A gap by homotopy, when a simple bound is too crude: two C–H σ bonds of 2-azabutadiene with its C1–H6 bond stretched to 2.15 Å

2-azabutadiene (C₃H₅N, SMILES C=CN=C, with its heavy atoms numbered from the left), with its C1–H6 bond stretched from 1.08 to 2.15 Å. Bond lengths in Å: C1–H5 1.07. We keep 4 electrons in 4 localized RHF/cc-pVDZ orbitals, and freeze the other 26. Filled in the mean field: 1 = σ(C1–H5), 2 = σ(C1–H6). Empty: 3 = σ*(C1–H6), 4 = σ*(C1–H5).
H = Σ h_pq E_pq + ½ Σ (pq|rs) (E_pq E_rs − δ_qr E_ps), where E_pq = a†_p↑ a_q↑ + a†_p↓ a_q↓. It is defined by these rounded integrals, in millihartree, with h_pq = h_qp and (pq|rs) = (qp|rs) = (rs|pq). Any others are small, and are set to zero.
h11 = −2062, h22 = −1443, h33 = −1341, h44 = −1121, h12 = −38, h13 = −23, h14 = −128, h23 = −222, h24 = −41, h34 = −73
(11|11) = 707, (11|22) = 319, (11|33) = 379, (11|44) = 645, (22|22) = 441, (22|33) = 451, (22|44) = 310, (33|33) = 503, (33|44) = 370, (44|44) = 645
(12|12) = 19, (13|13) = 26, (14|14) = 150, (23|23) = 162, (24|24) = 16, (34|34) = 22
(11|12) = −22, (11|13) = −16, (11|14) = 23, (11|23) = 128, (11|24) = 37, (11|34) = −9, (22|12) = 25, (22|13) = 23, (22|14) = 54, (22|23) = −14, (22|24) = −11, (22|34) = 7, (33|12) = 23, (33|13) = 20, (33|14) = 84, (33|23) = 22, (33|24) = −11, (33|34) = −2, (44|12) = −23, (44|13) = −15, (44|14) = −6, (44|23) = 124, (44|24) = 35, (44|34) = −13
(12|13) = 21, (12|14) = 23, (12|23) = 6, (12|24) = 2, (12|34) = 11, (13|14) = 10, (13|23) = 6, (13|24) = 8, (13|34) = 17, (14|23) = 42, (14|24) = −18, (14|34) = −12, (23|24) = 11, (23|34) = −17, (24|34) = 13

The aim is a proved window on the lowest singlet level, starting from an operator below H whose levels can be written down. The exact low levels and their states were computed first, by diagonalization. No proof relies on them, but they were used to pose the problem, and help to choose where to start, which bounds to try or keep and when to stop. A ket such as |2ud0⟩ is the normalized, spin-adapted configuration with those occupations n1, n2, …, where u and d are single electrons that raise and lower the running spin by ½ (Condon–Shortley phases, creators in orbital order). Numbers are shown rounded, so 0.00 need not be exactly zero, and bounds are rounded outwards. Any number whose inputs aren't all shown comes from unrounded values, and a list of the lowest or largest may stop within a tie.

Setting up
E₁ ≤ E₂ ≤ … are the levels of H on the 20 singlet configurations of 4 electrons.
Measure energies from ⟨2200|H|2200⟩ = 2h11 + 2h22 + (11|11) + (22|22) + 4(11|22) − 2(12|12) = −2·2062 − 2·1443 + 707 + 441 + 4·319 − 2·19 = −4624. The mean field of |2200⟩, F_pq = h_pq + Σ_r n_r [(pq|rr) − ½(pr|rq)], has F11 = −736, F22 = −383, F33 = 131, F44 = 623, F12 = −35 and F34 = −98, with the rest at most 1 in size.
The lowest diagonal energies:
  |2200⟩ at 0
  ⟨2ud0|H|2ud0⟩ = F33 − F22 − (22|33) + 2(23|23) = 131 + 383 − 451 + 2·162 = 387 (σ(C1–H6) → σ*(C1–H6))
  ⟨2020|H|2020⟩ = 2F33 − 2F22 + (22|22) + (33|33) − 4(22|33) + 2(23|23) = 2·131 + 2·383 + 441 + 503 − 4·451 + 2·162 = 492 (σ(C1–H6)² → σ*(C1–H6)²)
  |u2d0⟩ at 540

A trial state for E₁
Let ψ be the normalized lowest state in a trial space of selected configurations, with the mean μ (an upper bound), the residual r = (H − μ)ψ and the variance σ² = |r|². Select |2200⟩. Then μ = 0.0 and σ² = 56800. Adding a configuration f, with residual r and Δ = H_ff − μ, should lower μ by the second-order gain √(Δ²/4 + r²) − Δ/2 ≈ r²/Δ. Each addition cancels its share of σ², but brings new residuals.
Candidates to add:
  |2020⟩: r = 162, Δ = 492, gain 49, share 46%
  |uudd⟩: r = 59, Δ = 1267, gain 2.7, share 6%
  |udud⟩: r = −50, Δ = 995, gain 2.5, share 4%
  |0202⟩ (σ(C1–H5)² → σ*(C1–H5)²): r = 150, Δ = 1790, gain 12, share 40%
Add |2020⟩ and |0202⟩, the best two of these for μ. Then μ = −59.7 and σ² = 11200. If the first level is E and the second is at least β > μ, then ⟨(H − E)(H − β)⟩ ≥ 0 gives Temple's bound E ≥ μ − σ²/(β − μ), whose last term is the loss.

Dropping every square
For any occupations ν, put ρ_pp = n_p − ν_p and, for p < q, ρ_pq = E_pq + E_qp. With a and b running over these pairs, H = c + Σ u_a ρ_a + W, where W = ½ Σ (a|b) ρ_a ρ_b and u_pq = h_pq + Σ_r [ν_r (pq|rr) − ½(pr|rq)]. Any part of W with a positive definite matrix is a sum of squares and can be dropped, as in Onsager's argument.
Take ν from |2200⟩, so that u_pq = F_pq + ½ Σ_r (ν_r − 1)(pr|rq):
  u11 = −736 + ½(707 + 19 − 26 − 150) = −461
  u22 = −383 + ½(19 + 441 − 162 − 16) = −242
  u33 = 131 + ½(26 + 162 − 503 − 22) = −37.5
  u44 = 623 + ½(150 + 16 − 22 − 645) = 372.5
  u12 = −27.5, u13 = −8, u14 = 8, u23 = −15, u24 = −4, u34 = −80
There W has the mean ½ Σ (pq|pq)⟨ρ_pq²⟩ = 26 + 150 + 162 + 16 = 354, so c = −354. The rounded matrix (a|b) is positive definite, by an exact check, once 0.5 is added to each (pq|pq) with p < q. As ρ_pq² ≤ 4, this shows that W ≥ −½·0.5·4·6 = −6. That leaves the one-electron operator 1046 + Σ u_pq E_pq. Rotating the orbitals to diagonalize u turns its diagonal into −464.7, −239.7, −51.3 and 387.7. The lowest fillings in this sector:
  2200, one singlet: 1046 − 2·464.7 − 2·239.7 = −362.8
  2110, one singlet: −362.8 + 239.74 − 51.26 = −174.3
  2020, one singlet: −362.8 + 2·239.74 − 2·51.26 = 14.2
  1210, one singlet: −362.8 + 464.7 − 51.3 = 50.6
  1120, one singlet: −362.8 + 464.7 + 239.7 − 2·51.26 = 239.1
  2101, one singlet: −362.8 + 239.7 + 387.7 = 264.6
  2011, one singlet: −362.8 + 2·239.74 − 51.3 + 387.7 = 453.1
  0220, one singlet: −362.8 + 2·464.7 − 2·51.3 = 464.0
So E₁ ≥ −363, E₂ ≥ −175, E₆ ≥ 264 and E₇ ≥ 453. With β = −175, which isn't above μ, there's no bound yet.

Putting the squares back gradually
Call that one-electron operator B. As V = H − B ≥ 0, every level of H(s) = B + sV rises with s. So start from a level of B that is high enough, and raise s, so that the level below rises towards it. A lower bound on that level there holds for all larger s, which leaves one level fewer to follow (Goerisch's and Plum's homotopy).
The eigenvalues θ₁ ≤ θ₂ ≤ … of H in a trial space of selected configurations (Ritz values) bound the levels from above. Their unit vectors φ_k, with the largest coefficient positive, have residuals r_k = (H − θ_k)φ_k outside that space. Lehmann's bound is Temple's for m states at once. If level m + 1 is at least β > θ_m, then levels 1 to m are at least the eigenvalues, in order, of the matrix L_kl = θ_k δ_kl − r_k·r_l/√((β − θ_k)(β − θ_l)). For every s, select the 15 configurations with at most two electrons moved from |2200⟩. Each bound is L's top eigenvalue. At each stage, scan all the remaining s up to 1, in steps of 0.02, and take the one with the highest bound plus 15s, which favours long steps. The rows show that s, up to two others near it and the one nearest the estimate. The homotopy was run from each of B's levels 3 to 8, in each of two trial spaces. The run below was picked, among those of at most four stages that raise s at least twice, for a wide gap at a low cost. A run with more stages reached β = 72 (computed).
At s = 0, θ₆ = 265 belongs to 0.97|2u0d⟩ − 0.18|2ud0⟩ + …, in which ⟨V⟩ = 512. So it should reach β = 453 near s = 188/512 = 0.37. From the scan:
  s = 0.28: θ₆ = 392.8, L66 = 392.8 − 399/60.2 = 386.2, level 6 ≥ 386
  s = 0.36: θ₆ = 428.1, L66 = 428.1 − 1140/24.9 = 382.3, the other entries lift the top eigenvalue to 403.2, level 6 ≥ 403
  s = 0.4: θ₆ = 449.2, L66 = 449.2415 − 1334.62/3.7585 = 94.1, the other entries lift the top eigenvalue to 379.8, level 6 ≥ 379
Take s = 0.36, so E₆ ≥ 403. There θ₅ = 424.6 leaves no room for another step, but the same matrix gives E₅ ≥ 381.
At s = 0.36, θ₄ = 208 belongs to 0.92|u2d0⟩ − 0.24|ud20⟩ + …, in which ⟨V⟩ = 415. So it should reach β = 381 near s = 0.36 + 173/415 = 0.78. From the scan:
  s = 0.66: θ₄ = 335.7, L44 = 335.68 − 8030/45.32 = 158.5, the other entries lift the top eigenvalue to 277.5, level 4 ≥ 277
  s = 0.68: θ₄ = 345.0, L44 = 345.04 − 8863/35.96 = 98.6, the other entries lift the top eigenvalue to 277.3, level 4 ≥ 277
  s = 0.7: θ₄ = 354.5, L44 = 354.535 − 9696/26.465 = −11.8, the other entries lift the top eigenvalue to 275.2, level 4 ≥ 275
  s = 0.78: θ₄ = 393.7, too far
Take s = 0.68, so E₄ ≥ 277. There θ₃ = 319.0 leaves no room for another step, but the same matrix gives E₃ ≥ 145. There θ₂ = 180.5 leaves no room for another step, but the same matrix gives E₂ ≥ 58.

Closing the window on E₁
With β = 58, E₁ ≥ −59.7 − 11220/117.7 = −156. From here, aim for a window of at most 5 on E₁.

Improving the trial state for E₁
The largest |r| are 56 on |20ud⟩, 55 on |0022⟩ and 41 on |udud⟩. Totals above each cut:
  above 30: four configurations, gain 6.4, share 77%
  above 20: six configurations, gain 7.3, share 89%
  above 10: 10 configurations, gain 8.3, share 98%
  above 5: 14 configurations, gain 8.5, share 99.8%
This step's goal is to bring the window on E₁ below 4.6. Of the cuts on |r| that were tried (50, 30, 20 and 10), take the highest that meets the goal. Add all above 10, and then any whose new residuals are above it, which takes the trial space from three to 16 configurations. Then μ = −67.88 and σ² = 137. So E₁ ≥ −67.8798 − 137/126 = −68.97.

Result
So E₁ lies in [−68.97, −67.87], a window of 1.1. Diagonalization gives E₁ = −68.089 and E₂ = 325 (computed).

A second case: one C=C bond of 2-azabutadiene with its H5–C1–C2–N dihedral at 125°

2-azabutadiene (C₃H₅N, SMILES C=CN=C, with its heavy atoms numbered from the left), turned about its C1–C2 bond so that the dihedral H5–C1–C2–N is 125° (from 172°). Bond lengths in Å: C1–C2 1.33. We keep 4 electrons in 4 localized RHF/6-31G orbitals, and freeze the other 26. Filled in the mean field: 1 = σ(C1–C2), 2 = π(C1–C2). Empty: 3 = π*(C1–C2), 4 = σ*(C1–C2).
Now H has these integrals:
h11 = −2609, h22 = −1772, h33 = −1517, h44 = −1277, h12 = −2, h13 = 1, h23 = 8, h24 = −2, h34 = 3
(11|11) = 759, (11|22) = 508, (11|33) = 516, (11|44) = 679, (22|22) = 444, (22|33) = 455, (22|44) = 491, (33|33) = 494, (33|44) = 520, (44|44) = 662
(12|12) = 61, (13|13) = 26, (14|14) = 144, (23|23) = 133, (24|24) = 27, (34|34) = 40
(11|13) = −1, (11|14) = −8, (11|23) = −9, (11|24) = 1, (22|12) = 2, (22|14) = 5, (22|23) = 6, (22|24) = 1, (33|13) = 1, (33|14) = −16, (33|23) = −20, (33|24) = 1, (44|14) = −3, (44|23) = −4, (44|24) = 1
(12|13) = −4, (12|14) = 1, (12|23) = 1, (12|24) = 2, (12|34) = 45, (13|23) = 1, (13|24) = 26, (13|34) = −5, (14|23) = 105, (14|34) = −1, (23|34) = −1

The aim is a proved window on the lowest singlet level, starting from an operator below H whose levels can be written down. Again the exact levels and states were used to pose the problem, and help to choose where to start, which bounds to try or keep and when to stop.

Setting up
E₁ ≤ E₂ ≤ … are the levels of H on the 20 singlet configurations of 4 electrons.
Measure energies from ⟨2200|H|2200⟩ = 2h11 + 2h22 + (11|11) + (22|22) + 4(11|22) − 2(12|12) = −2·2609 − 2·1772 + 759 + 444 + 4·508 − 2·61 = −5649. The mean field of |2200⟩ has F11 = −895, F22 = −373, F33 = 266 and F44 = 892, with the rest at most 3 in size.
The lowest diagonal energies:
  |2200⟩ at 0
  ⟨2ud0|H|2ud0⟩ = F33 − F22 − (22|33) + 2(23|23) = 266 + 373 − 455 + 2·133 = 450 (π → π*)
  ⟨2020|H|2020⟩ = 2F33 − 2F22 + (22|22) + (33|33) − 4(22|33) + 2(23|23) = 2·266 + 2·373 + 444 + 494 − 4·455 + 2·133 = 662 (π² → π*²)
  ⟨u2d0|H|u2d0⟩ = F33 − F11 − (11|33) + 2(13|13) = 266 + 895 − 516 + 2·26 = 697 (σ → π*)
  |2u0d⟩ at 828

A trial state for E₁
Select |2200⟩. Then μ = 0.0 and σ² = 75700.
Candidates to add:
  |2020⟩: r = 133, Δ = 662, gain 26, share 23%
  |uudd⟩ (σ π → π* σ*): r = 137, Δ = 1707, gain 11, share 25%
  |udud⟩: r = −131, Δ = 1579, gain 11, share 23%
  |0202⟩ (σ² → σ*²): r = 144, Δ = 2567, gain 8.1, share 27%
Add |2020⟩, |udud⟩ and |0202⟩, the best three of these for μ. Then μ = −43.0 and σ² = 8580. Choosing by gain gives μ = −39.9, σ² = 20200. Choosing by share gives μ = −38.3, σ² = 15500.

Dropping every square
Take ν from |2200⟩, so that u_pq = F_pq + ½ Σ_r (ν_r − 1)(pr|rq):
  u11 = −895 + ½(759 + 61 − 26 − 144) = −570
  u22 = −373 + ½(61 + 444 − 133 − 27) = −200.5
  u33 = 266 + ½(26 + 133 − 494 − 40) = 78.5
  u44 = 892 + ½(144 + 27 − 40 − 662) = 626.5
  u12 = 0.5, u13 = −1, u14 = 1, u23 = 11, u24 = 1, u34 = 3
There W has the mean ½ Σ (pq|pq)⟨ρ_pq²⟩ = 26 + 144 + 133 + 27 = 330, so c = −330. The matrix (a|b) is positive definite, by an exact check, so W ≥ 0. That leaves the one-electron operator 1211 + Σ u_pq E_pq. Rotating the orbitals to diagonalize u turns its diagonal into −570.0, −200.9, 78.9 and 626.5. The lowest fillings in this sector:
  2200, one singlet: 1211 − 2·570.0 − 2·200.93 = −330.9
  2110, one singlet: −330.87 + 200.93 + 78.92 = −51.02
  2020, one singlet: −330.9 + 2·200.93 + 2·78.9 = 228.8
  1210, one singlet: −330.9 + 570.0 + 78.9 = 318.0
  2101, one singlet: −330.87 + 200.93 + 626.5 = 496.6
  1120, one singlet: −330.9 + 570.0 + 200.93 + 2·78.92 = 597.9
So E₁ ≥ −331, E₂ ≥ −52, E₄ ≥ 318 and E₅ ≥ 496. With β = −52, which isn't above μ, there's no bound yet.

Putting the squares back gradually
For every s, select the 19 configurations with at most three electrons moved from |2200⟩. The homotopy was run from each of B's levels 3 to 8, in each of two trial spaces. The run below was picked, among those of at most four stages that raise s at least twice, for a wide gap at a low cost. A run with more stages reached β = 386 (computed).
At s = 0, θ₄ = 318 belongs to 1.00|u2d0⟩ + 0.04|ud20⟩ + …, in which ⟨V⟩ = 380. So it should reach β = 496 near s = 178/380 = 0.47. From the scan:
  s = 0.34: θ₄ = 446.8, L44 = 446.8 − 0.0179/49.2 = 446.8, level 4 ≥ 446
  s = 0.44: θ₄ = 484.5, L44 = 484.5 − 0.0722/11.5 = 484.5, level 4 ≥ 484
  s = 0.46: θ₄ = 492.0, L44 = 491.99 − 0.0908/4.01 = 491.97, level 4 ≥ 491
Take s = 0.46, so E₄ ≥ 491.
At s = 0.46, θ₃ = 424 belongs to 0.99|2020⟩ − 0.09|uudd⟩ + …, in which ⟨V⟩ = 416. So it should reach β = 491 near s = 0.46 + 67/416 = 0.62. From the scan:
  s = 0.46: θ₃ = 423.7, L33 = 423.7 − 3427/67.3 = 372.8, level 3 ≥ 372
  s = 0.48: θ₃ = 432.0, L33 = 432.0 − 3690/59.0 = 369.5, level 3 ≥ 369
  s = 0.62: θ₃ = 489.8, L33 = 489.7916 − 5643/1.2084 = −4180, the other entries lift the top eigenvalue to 238.9, level 3 ≥ 238
Take s = 0.46, so E₃ ≥ 372.
At s = 0.46, θ₂ = 168 belongs to 0.99|2ud0⟩ − 0.07|u20d⟩ + …, in which ⟨V⟩ = 451. So it should reach β = 372 near s = 0.46 + 204/451 = 0.91. From the scan:
  s = 0.88: θ₂ = 349.6, L22 = 349.6 − 244/22.4 = 338.7, level 2 ≥ 338
  s = 0.9: θ₂ = 357.9, L22 = 357.86 − 268.6/14.14 = 338.9, the other entries lift the top eigenvalue to 339.0, level 2 ≥ 339
  s = 0.92: θ₂ = 366.1, L22 = 366.132 − 295.1/5.868 = 315.8, the other entries lift the top eigenvalue to 316.3, level 2 ≥ 316
  s = 0.94: θ₂ = 374.4, too far
Take s = 0.9, so E₂ ≥ 339.

Closing the window on E₁
With β = 339, E₁ ≥ −43.0 − 8580/382 = −65.5. From here, aim for a window of at most 10 on E₁.

Improving the trial state for E₁
The largest |r| are 76 on |uudd⟩, 44 on |0022⟩ and 21 on |2002⟩. This step's goal is to bring the window on E₁ below 9.2. Of the cuts on |r| that were tried (50 and 30), take the highest that meets the goal. Add all above 50, which takes the trial space from four to five configurations. Then μ = −46.5 and σ² = 3330. So E₁ ≥ −46.5 − 3330/385.5 = −55.2.

Result
So E₁ lies in [−55.2, −46.5], a window of 8.7. Diagonalization gives E₁ = −47.94 and E₂ = 399 (computed).